Boundary terms in a cluster bound for the extended Hubbard model on a chain with triangles and four sites per cell at n = 1

Spin-½ electrons move on an infinite one-dimensional lattice with sites A, B, C and D in each cell. Each cell's bonds, with the far end's cell offset in brackets, are of four types:
  α: A–B
  β: A–C, C–A(1)
  γ: C–D
  δ: A–A(1)
Coordination numbers are 5 for A, 1 for B and D, and 3 for C.

  H = Σ_bonds [−t T_ij + V q_i q_j] + Σ_sites (U/2) q_i²,

with T_ij = Σ_σ (c†_iσ c_jσ + h.c.) and q_i = n_i − 1. Here t = 1, V = 1.5 and U = 4. There is n = 1 electron per site, and e is the ground-state energy per site.

Take the cluster A0 B0 C0 D0 A1, with sites numbered 1 to 5 in that order. Sites are named by position, so B1 is site B of cell 1. Which equalities between the means of equivalent operators raise its lower bound on e most, once the weights of H's own terms are optimized?

Bounds are rounded outwards (lower ones down, upper ones up). Gaps and percentages come from the printed numbers.

Averaging a ground state over the lattice's symmetries keeps its energy and gives equivalent terms equal means. So if a cluster operator h has the same total coefficient, for each type of term, as one cell of H − μ Σ q_i, then 4e = ⟨h⟩, which is at least the lowest level λ of h over all sectors of particle number and Sᶻ. Each bound has its own best μ, and a cluster's means refer to a mixture of the lowest states of h with the right density. The cluster has the bonds α 12, β 13 35, γ 34, δ 15. Equal weights give
  h = −(T_12 + T_13 + T_15 + T_34 + T_35) + (q_1² + q_5²) + 2(q_2² + q_3² + q_4²) + 1.5(q_1 q_2 + q_1 q_3 + q_1 q_5 + q_3 q_4 + q_3 q_5) − μ[0.5(q_1 + q_5) + (q_2 + q_3 + q_4)],
and e ≥ −1.0007 at μ ≈ −0.62. The largest sector has 100 states. Some of the means that should agree are (uncertified)
  q_1² 0.432, q_5² 0.362;
  T_13 0.472, T_35 0.992;
  q_1 q_3 −0.056, q_3 q_5 −0.128;
  q_1 0.039, q_5 −0.077.
The optimized weights, at μ = −0.41, round to
  h = −T_12 − 1.16 T_13 − 0.84 T_35 − T_34 − T_15 + 1.87 q_1² + 0.13 q_5² + 2 q_2² + 2 q_3² + 2 q_4² + 1.5 q_1 q_2 + 1.76 q_1 q_3 + 1.24 q_3 q_5 + 1.5 q_3 q_4 + 1.5 q_1 q_5 + 0.34 q_1 + 0.07 q_5 + 0.41 q_2 + 0.41 q_3 + 0.41 q_4.
With 0, 1, 2, … electrons the lowest levels are about 13.86, 5.96, 0.28, −2.35, −3.911, −3.911, −3.37, −0.75, 2.73, 8.81, 17.14. The proved minimum gives e ≥ −3.9112/4 = −0.9778.

Upper bounds come from trial states. Uncorrelated sites, filled at random so as to minimize just the on-site terms, have energy 0. A Hartree–Fock state in a doubled cell (local spins up to 0.37, hardly any net spin) gives e ≤ −0.6636. Matrix-product states of bond dimension 16, 40 and 100 give e ≤ −0.7669, −0.7863 and −0.7872. A gap is the distance from a lower bound to −0.7872, relative to the energy 0.7872 gained over the uncorrelated sites.

If operators F and G are equivalent in the lattice, a multiple of F − G may be added to h, and the best one forces ⟨F⟩ = ⟨G⟩. We write S_i for the spin at i, X_ij = Σ_σ (c†_iσ c_jσ + h.c.)(n_i,−σ − ½), Y_ij = Σ_σ (c†_iσ c_jσ + h.c.)(n_i,−σ − n_j,−σ)², S_ij = ½ c†_i σ c_j + h.c. (σ being the Pauli matrices) and R_kij = c†_k↑ c†_k↓ (c_i↓ c_j↑ + c_j↓ c_i↑) + h.c. For the five types of operator whose means disagree most, among simple ones on up to three orbitals, imposing just the most violated relation gives
  T_14 − T_45, with mean 0.120: e ≥ −0.9756;
  R_145 − R_514, with mean 0.098: e ≥ −0.9730;
  Y_14 − Y_45, with mean 0.080: e ≥ −0.9753;
  S_4·S_35 − S_4·S_13, with mean 0.068: e ≥ −0.9760;
  q_3² T_14 − q_3² T_45, with mean 0.060: e ≥ −0.9757.
Each step below makes such trials and keeps the best, reoptimizing all coefficients. An arrow is a translation, and ~ another symmetry.
step | F | G | their sites | ⟨F⟩, ⟨G⟩ before | both after | lower bound | its rise as a share of the starting gap
1 | R_145 | R_514 | A0 D0 A1 ~ A1 A0 D0 | −0.077, −0.175 | −0.120 | −0.9730 | 2.5%
2 | S_3·S_14 | S_3·S_45 | C0 A0 D0 ~ C0 D0 A1 | −0.158, −0.193 | −0.173 | −0.9722 | 0.4%
3 | X_51 | X_15 | A1 A0 ~ A0 A1 | −0.035, −0.057 | −0.043 | −0.9718 | 0.2%
4 | X_53 | X_13 | A1 C0 ~ A0 C0 | 0.007, −0.021 | −0.012 | −0.9708 | 0.5%
5 | S_5·S_13 | S_1·S_35 | A1 A0 C0 ~ A0 C0 A1 | −0.157, −0.175 | −0.167 | −0.9698 | 0.5%
6 | S_5·S_14 | S_1·S_45 | A1 A0 D0 ~ A0 D0 A1 | 0.119, 0.093 | 0.106 | −0.9689 | 0.5%
7 | S_3·S_5 | S_1·S_3 | C0 A1 ~ A0 C0 | −0.034, −0.052 | −0.043 | −0.9682 | 0.4%
8 | X_35 | X_31 | C0 A1 ~ C0 A0 | 0.076, 0.061 | 0.068 | −0.9679 | 0.2%
9 | Y_14 | Y_45 | A0 D0 ~ D0 A1 | −0.150, −0.158 | −0.153 | −0.9678 | 0.1%
10 | q_1 T_35 | q_5 T_13 | A0 C0 A1 ~ A1 A0 C0 | −0.233, −0.243 | −0.236 | −0.9676 | 0.1%

At step 5 the largest mismatch, 0.023 between q_1 T_34 and q_5 T_34, would have gained 0.0002, against 0.0010 for the one kept.

Optimizing the weights of H's terms imposes 4 relations and gives −0.9778. Whole families, with P_ij = c†_i↑ c†_i↓ c_j↓ c_j↑ + h.c., add to that:
family | more relations | lower bound | share of that gap closed
+ S_k·S_ij | 5 | −0.9708 | 3.7%
+ R_kij | 5 | −0.9723 | 2.9%
+ X_ij | 5 | −0.9731 | 2.5%
+ q_i q_j | 1 | −0.9744 | 1.8%
+ q_k² T_ij | 5 | −0.9748 | 1.6%
+ q_k² S_i·S_j | 5 | −0.9749 | 1.5%
+ Y_ij | 2 | −0.9749 | 1.5%
+ q_k S_i·S_j | 5 | −0.9755 | 1.2%
+ T_ij | 1 | −0.9756 | 1.2%
+ q_i q_j² | 5 | −0.9757 | 1.1%
+ q_k T_ij | 5 | −0.9764 | 0.7%
+ q_i² q_j² | 2 | −0.9768 | 0.5%
+ P_ij | 2 | −0.9777 | 0.1%
+ the families on up to two orbitals together | 20 | −0.9689 | 4.7%
+ the families on up to three orbitals together | 51 | −0.9659 | 6.2%
The first eight families' largest mismatches at the optimized weights are S_4·S_35 0.217 against S_4·S_13 0.149; R_145 −0.077 against R_514 −0.175; X_51 −0.012 against X_15 −0.065; q_1 q_4 0.010 against q_4 q_5 −0.028; q_3² T_14 −0.110 against q_3² T_45 −0.170; q_5² S_3·S_4 −0.172 against q_1² S_3·S_4 −0.187; Y_14 −0.118 against Y_45 −0.198; q_1 S_3·S_4 0.016 against q_5 S_3·S_4 −0.007.
The families S_i·S_j and q_k q_i q_j, with three relations in all, gain next to nothing alone and have no row. The last row took 0.8 s from a warm start, and the ten chosen relations reach 86% of its gain over their starting point.

The gap 0.1787 of the best bound splits among the terms of H by the difference of their uncertified means:
term | coefficient per site | mean in the bound | in the best trial state | part of the gap
q_i² on A | 0.5 | 0.437 | 0.376 | −0.031
q_i² on B | 0.5 | 0.165 | 0.232 | 0.034
q_i² on C | 0.5 | 0.328 | 0.319 | −0.005
q_i² on D | 0.5 | 0.2430 | 0.2434 | 0.0002
T_ij on α bonds | −0.25 | 0.961 | 1.360 | −0.100
q_i q_j on α bonds | 0.375 | −0.097 | −0.178 | −0.030
T_ij on β bonds | −0.5 | 0.611 | 0.586 | 0.013
q_i q_j on β bonds | 0.75 | −0.068 | −0.067 | 0.001
T_ij on γ bonds | −0.25 | 1.516 | 1.532 | −0.004
q_i q_j on γ bonds | 0.375 | −0.200 | −0.208 | −0.003
T_ij on δ bonds | −0.25 | 1.457 | 0.545 | 0.228
q_i q_j on δ bonds | 0.375 | −0.269 | −0.066 | 0.076

Result: −0.9659 ≤ e ≤ −0.7872, a gap of 23%. The lower bound comes from adding the families on up to three orbitals together, by a separate certificate that is not shown. The best mean-field energy found, −0.6636, is too high by 0.1236 to 0.3023.